Ground state of 4 logarithmic charges on the interval (−2, 3) beside 3 fixed charges

4 classical unit charges move on the interval (−2, 3), with the pair energy −ln|x − x′|. Each also has the energy U(x) = −ln|x + 2| − ln|x| − (3/2) ln|x − 3|, from a charge 1 fixed at −2, a charge 1 fixed at 0 and a charge 3/2 fixed at 3. Find the lowest energy E₀, and how many charges lie on each side of 0.

Bounds, including the cost of any other n, are rounded outwards (lower ones down, upper ones up). Gaps come from the printed bounds.

With the order fixed, and the number n of charges left of 0, every term is convex, so the energy lies above its tangent plane and a stationary point is that sector's minimum. Following Stieltjes, let y = Π(x − x_i). The force on x_i from the other mobile charges is y″/(2y′), and must equal U′ = −1/(x + 2) − 1/x − (3/2)/(x − 3). So (x³ − x² − 6x)y″ + (7x² − 2x − 12)y′ vanishes at all 4 zeros of y, and is a multiple of y. The leading power fixes the factor as 40x + λ, with λ still free.

Moving 40xy to the left leaves a tridiagonal eigenvalue problem for λ:
1 ↦ −40x
x ↦ −33x² − 2x − 12
x² ↦ −24x³ − 6x² − 36x
x³ ↦ −13x⁴ − 12x³ − 72x²
x⁴ ↦ −20x⁴ − 120x³
The leading minors of λ minus this matrix, by the three-term recursion, are
λ
λ² + 2λ − 480
λ³ + 8λ² − 1656λ − 2880
λ⁴ + 20λ³ − 3288λ² − 26208λ + 794880
λ⁵ + 40λ⁴ − 4448λ³ − 104448λ² + 2854080λ + 20390400

The last has 5 real roots. Each gives a y with a different n, as isolating its zeros in interval arithmetic shows, so every sector is covered. Σx and E use the unrounded zeros.
λ | Σx | zeros | n | E, at least
−74.638 | −4.203 | −1.791, −1.349, −0.789, −0.274 | 4 | −4.8566
−36.569 | −1.275 | −1.732, −1.168, −0.479, 2.103 | 3 | −9.9802
−6.142 | 1.066 | −1.65, −0.904, 1.301, 2.32 | 2 | −11.916799
21.96 | 3.228 | −1.507, 0.683, 1.613, 2.438 | 1 | −11.1895
55.389 | 5.799 | 0.366, 1.057, 1.844, 2.532 | 0 | −7.5244
Each sector attains its E, so −11.916799 ≤ E₀ ≤ −11.916798, with n = 2. Any other n costs at least 0.72 more. For n = 2, y ≈ x⁴ − 1.066x³ − 4.740x² + 2.305x + 4.505.

Cluster bounds, for comparison. Averaging over all subsets of m charges, E is 12/(m(m − 1)) times the mean energy of a subset in the weaker field tU, with t = (m − 1)/3. The same equation gives a subset's minimum. The last column is the gap per pair, relative to the unit coupling.
m | t | best positions | minimum | factor | lower bound | gap
2 | 1/3 | −1.465, 2.054 | −2.60384 | 6 | −15.624 | 62%
3 | 2/3 | −1.498, 1.019, 2.32 | −6.42320 | 2 | −12.847 | 16%